Quantum bond vibrations in an acyclic C₁₃H₁₅⁻ skeleton

In a Su–Schrieffer–Heeger model without Coulomb terms, 14 π electrons in all, each of spin ½, move on 13 carbon atoms, bonded along 1–2–3–4–5–6–7–8–9–10–11, 5–13, 6–12. The one-electron matrix h has −t on each of the 12 bonds, and each t is the coordinate of its own untruncated oscillator, with the potential (t − 1)²/κ and the quantum ω. In units of an unstrained bond's hopping, κ = 0.8 and ω = 0.1. Enclose the ground energy E, counted from the free oscillators' zero-point energy.

Bounds are rounded outwards (lower ones down, upper ones up), and both terms of a bond's energy are rounded so as to lower it. The tables' gaps come from the printed numbers.

At t = 1, det(x + h) = x(x¹² − 12x¹⁰ + 53x⁸ − 107x⁶ + 99x⁴ − 37x² + 4). The occupied Hückel levels are −2.141, −1.755, −1.537, −1.122, −0.732, −0.422, 0, which give −15.418. A Lewis structure that doubles 1–2, 3–4, 5–13, 6–12, 8–9, 10–11, at t = 1.8, gives E ≤ −6·2.8 = −16.8.

At any geometry the electrons' energy is at least −tr|X| + μ, with X = h − μ, and tr|X| ≤ tr(A + XA⁻¹X)/2 for every matrix A > 0. That is quadratic in the t's, so H lies above a set of softened harmonic oscillators. For μ = 0 and a diagonal A, each atom adds −A/2. A bond gains −ct², with c the mean of 1/A on its two atoms, and its ground energy is −c/(1 − κc) + (ω/2)(√(1 − κc) − 1).
A = 2.2, as in McClelland's bound, gives E ≥ −13·1.1 − 12(0.7143 + 0.0102) = −22.994. Better, take A = 1.7 on the four atoms with one bond, 2.2 on the seven atoms with two bonds and 2.7 on the two atoms with three bonds:
two bonds of type 1–2: c = 195/374, 1 − κc = 109/187, energy −0.8945 − 0.0119
two bonds of type 1–3: c = 220/459, 1 − κc = 283/459, energy −0.7774 − 0.0108
five bonds of type 2–2: c = 5/11, 1 − κc = 7/11, energy −0.7143 − 0.0102
two bonds of type 2–3: c = 245/594, 1 − κc = 199/297, energy −0.6156 − 0.0091
one bond of type 3–3: c = 10/27, 1 − κc = 19/27, energy −0.5264 − 0.0081
So E ≥ −(4·1.7 + 7·2.2 + 2·2.7)/2 − 2·0.9064 − 2·0.7882 − 5·0.7245 − 2·0.6247 − 1·0.5345 = −22.5956.

From above, relaxing the bonds to t = 1 + κp, with p the bond order, moves the levels to −3.09, −2.66, −2.34, −1.80, −1.28, −0.89, 0, at an elastic cost of 4.398. From the unrounded levels, that determinant gives E ≤ −19.730, and mixing in states with one phonon and one electron–hole pair gives E ≤ −19.770 (30 ms). The unrounded levels' HOMO–LUMO gap goes from 0.422 to 0.895. The tables give upper minus lower bound relative to the upper bound's gain over Hückel, here 4.352. The choice A = |X|, with μ at the Fermi level, makes the inequality exact at one geometry. At the relaxed one its diagonal is 1.61, 2.10, 1.96, 1.94, 2.33, 2.35, 1.81, 2.05, 1.83, 2.12, 1.53, 1.44, 1.51. The first two rows are worked above, and each later bound is a separate certificate with a full matrix A.
A | E ≥ | gap
a number | −22.994 | 74%
by number of bonds | −22.5956 | 65%
|X| with every t ≈ 1.51 | no bound: the oscillators are unstable | undefined
|X| at the relaxed geometry | −19.968 | 4.5%
optimized (40 ms) | −19.957 | 4.3%

At the relaxed geometry the comparison potential touches the true one and is convex, so for classical nuclei that geometry is the global minimum (to 10⁻⁶ in energy). The optimized A leaves frequencies of 0.41, 0.47, 0.49, 0.51, 0.54, 0.63, 0.70, 0.75, 0.77, 0.79, 0.80, 0.82 times ω. Against the determinant it loses 0.227, 3.9% of that in the potential's minimum and 96.1% in zero-point energy, while the phonon admixture gains 0.040. Uncertified:
bonds | Hückel p | relaxed t | mean t in the lower bound
1–2 | 0.87 | 1.74 | 1.73
2–3 | 0.48 | 1.30 | 1.31
3–4 | 0.80 | 1.70 | 1.67
4–5 | 0.45 | 1.28 | 1.30
5–6 | 0.36 | 1.24 | 1.24
5–13 | 0.81 | 1.71 | 1.69
6–7 | 0.51 | 1.37 | 1.37
6–12 | 0.76 | 1.65 | 1.64
7–8 | 0.66 | 1.54 | 1.53
8–9 | 0.65 | 1.53 | 1.52
9–10 | 0.55 | 1.39 | 1.39
10–11 | 0.81 | 1.68 | 1.68

one change | range of relaxed t | E ≥, relaxed A | E ≥, optimized A | E ≤ | gap
ω = 0.03 | as above | −19.802 | −19.801 | −19.743 | 1.3%
ω = 0.3 | as above | −20.442 | −20.368 | −19.840 | 12%
ω = 0.5 | as above | −20.916 | −20.747 | −19.899 | 19%
ω = 1 | as above | −22.102 | −21.614 | −20.018 | 35%
κ = 0.1 | 1.04 to 1.09 | −15.985 | −15.984 | −15.953 | 5.8%
κ = 0.2 | 1.07 to 1.18 | −16.551 | −16.550 | −16.492 | 5.4%
κ = 0.3 | 1.10 to 1.27 | −17.118 | −17.116 | −17.033 | 5.1%
κ = 1.2 | 1.32 to 2.13 | unstable | −22.254 | −21.997 | 3.9%
κ = 1.5 | 1.38 to 2.43 | unstable | −24.000 | −23.684 | 3.8%